Does a stack of three dielectric layers reflect at every angle up to 45°?

An infinite stack of period 1 has thicknesses d = 0.1, 0.2 and 0.7 and permittivities ε = 10, 12.5 and 16. Let ν be the period over the vacuum wavelength, and λ = (2πν)². Light that has angle θ in vacuum obeys −(p u′)′ = λ w u, with p = 1 and w = ε − sin²θ for TE waves, or p = 1/ε and w = 1 − sin²θ/ε for TM waves. The first gap runs from ν₁ to ν₂. Is any frequency in it for both polarizations and all θ ≤ 45°?

Bounds are rounded outwards (lower ones down, upper ones up). Percentages come from the printed numbers.

As θ grows w falls, so by min–max every edge rises, and only ν₂ at 0° and ν₁ at 45° matter. At 0° the two polarizations have the same bands, so start there with TE. The edges are the two lowest antiperiodic eigenvalues λⱼ = 1/xⱼ, and by Hadamard's theorem the period's transfer matrix has (2 + tr T)/4 = Π(1 − λxⱼ). A layer with r = d/p, m = wd and φ² = λrm multiplies (u, pu′) by [[cos φ, r sin φ/φ], [−λm sin φ/φ, cos φ]]. The running product T is a power series with exact rational coefficients, shown here cut short and rounded:

through layer | r | m | T₁₁ | T₁₂ | T₂₁ | T₂₂
1 | 0.1 | 1 | 1 − 0.05λ + 0.00041667λ² | 0.1 − 0.0016667λ | −λ + 0.016667λ² | 1 − 0.05λ + 0.00041667λ²
2 | 0.2 | 2.5 | 1 − 0.5λ + 0.043333λ² | 0.3 − 0.053333λ | −3.5λ + 0.6λ² | 1 − 0.55λ + 0.048333λ²
3 | 0.7 | 11.2 | 1 − 6.87λ + 8.1857λ² | 1 − 2.529λ | −14.7λ + 34.555λ² | 1 − 7.83λ + 9.7531λ²

The full, unrounded product has
(2 + tr T)/4 ≈ 1 − 3.675 λ + 4.484717 λ² − 2.187201 λ³ + 0.5712741 λ⁴ − 0.09282651 λ⁵ + …

The xⱼ are the Green's operator's eigenvalues, all positive, and Newton's identities give its traces sₙ = Σ xⱼⁿ:
s₁ = Σr Σm/4 = 1×14.7/4 = 3.675
s₂ ≈ 3.675 s₁ − 4.484717 × 2 ≈ 4.536191
s₃ ≈ 3.675 s₂ − 4.484717 s₁ + 2.187201 × 3 ≈ 6.750770
s₄ ≈ 3.675 s₃ − 4.484717 s₂ + 2.187201 s₁ − 0.5712741 × 4 ≈ 10.21841
s₅ ≈ 3.675 s₄ − 4.484717 s₃ + 2.187201 s₂ − 0.5712741 s₁ + 0.09282651 × 5 ≈ 15.56363

Since x₁ ≤ s₁, ν₁ ≥ 0.0830 (Lyapunov, Krein). The ratio sₙ/sₙ₋₁ bounds x₁ from below, being a weighted mean of the xⱼ. Likewise the roots of (s₃ − xs₂)(s₅ − xs₄) = (s₄ − xs₃)² are Ritz values, and bound x₁ and x₂ from below. From these s₂ to s₅, x² − 2.07430x + 0.834334 ≈ 0, so x₁ ≥ 1.5284 and x₂ ≥ 0.545. Each leaves less of s₅ for the other: x₁⁵ + x₂⁵ ≤ s₅, with x₂ ≤ x₁, gives x₁ ≤ 1.7305 and x₂ ≤ 1.49. The exact traces confirm all four. Without rounding, in terms of ν = 1/(2π√x), and ending at other traces, against a true gap of about 0.009735 (uncertified, from the roots of 2 + tr T):

last trace | ν₁ | ν₂ | share of the gap proved
1 | ≥ 0.0830 | ≥ 0.117 | none
2 | [0.109, 0.144] | ≥ 0.129 | none
3 | [0.115, 0.131] | ≥ 0.129 | none
4 | [0.119, 0.130] | [0.130, 0.457] | none
5 | [0.1209, 0.1288] | [0.130, 0.216] | 12.3%
6 | [0.1235, 0.1276] | [0.131, 0.146] | 34.9%
7 | [0.12541, 0.12609] | [0.1344, 0.1366] | 85.4%
8 | [0.125705, 0.125779] | [0.13533, 0.13560] | 98.1%
9 | [0.1257357, 0.1257434] | [0.135457, 0.135489] | 99.8%

For TM at 45°:

through layer | r | m | T₁₁ | T₁₂ | T₂₁ | T₂₂
1 | 1 | 0.095 | 1 − 0.0475λ + 0.00037604λ² | 1 − 0.015833λ | −0.095λ + 0.0015042λ² | 1 − 0.0475λ + 0.00037604λ²
2 | 2.5 | 0.192 | 1 − 0.525λ + 0.044136λ² | 3.5 − 0.57458λ | −0.287λ + 0.048784λ² | 1 − 0.4795λ + 0.039776λ²
3 | 11.2 | 0.678125 | 1 − 7.5369λ + 9.0566λ² | 14.7 − 33.414λ | −0.965125λ + 2.3531λ² | 1 − 6.6504λ + 7.6582λ²

The full, unrounded product has
(2 + tr T)/4 ≈ 1 − 3.54683 λ + 4.17870 λ² − 1.96765 λ³ + 0.496211 λ⁴ − 0.0778509 λ⁵ + …

s₁ = Σr Σm/4 = 14.7×0.965125/4 = 3.546834375
s₂ ≈ 3.54683 s₁ − 4.17870 × 2 ≈ 4.22262
s₃ ≈ 3.54683 s₂ − 4.17870 s₁ + 1.96765 × 3 ≈ 6.05871
s₄ ≈ 3.54683 s₃ − 4.17870 s₂ + 1.96765 s₁ − 0.496211 × 4 ≈ 8.83824
s₅ ≈ 3.54683 s₄ − 4.17870 s₃ + 1.96765 s₂ − 0.496211 s₁ + 0.0778509 × 5 ≈ 12.9681

From these s₂ to s₅, x² − 1.9770x + 0.74355 ≈ 0, so x₁ ≥ 1.4718 and x₂ ≥ 0.505. Then x₁ ≤ 1.6687 and x₂ ≤ 1.44. The exact traces confirm all four. Without rounding, in terms of ν = 1/(2π√x), and ending at other traces, against a true gap of about 0.009481:

last trace | ν₁ | ν₂ | share of the gap proved
1 | ≥ 0.0845 | ≥ 0.119 | none
2 | [0.111, 0.146] | ≥ 0.132 | none
3 | [0.117, 0.133] | ≥ 0.132 | none
4 | [0.121, 0.132] | [0.132, 0.471] | none
5 | [0.1232, 0.1312] | [0.132, 0.224] | 8.44%
6 | [0.1257, 0.1301] | [0.134, 0.150] | 41.1%
7 | [0.12781, 0.12858] | [0.1366, 0.1389] | 84.6%
8 | [0.128148, 0.128233] | [0.13752, 0.13781] | 98.0%
9 | [0.1281839, 0.1281926] | [0.137651, 0.137685] | 99.8%

So ν₁ at 45° lies in [0.1281839, 0.1281926] for TM, and nine traces likewise put it in [0.127772, 0.127780] for TE, against [0.135457, 0.135489] for ν₂ at 0°. Hence 0.1281926 < ν < 0.135457 is in the gap throughout, which is 75% of the gap proved at 0°.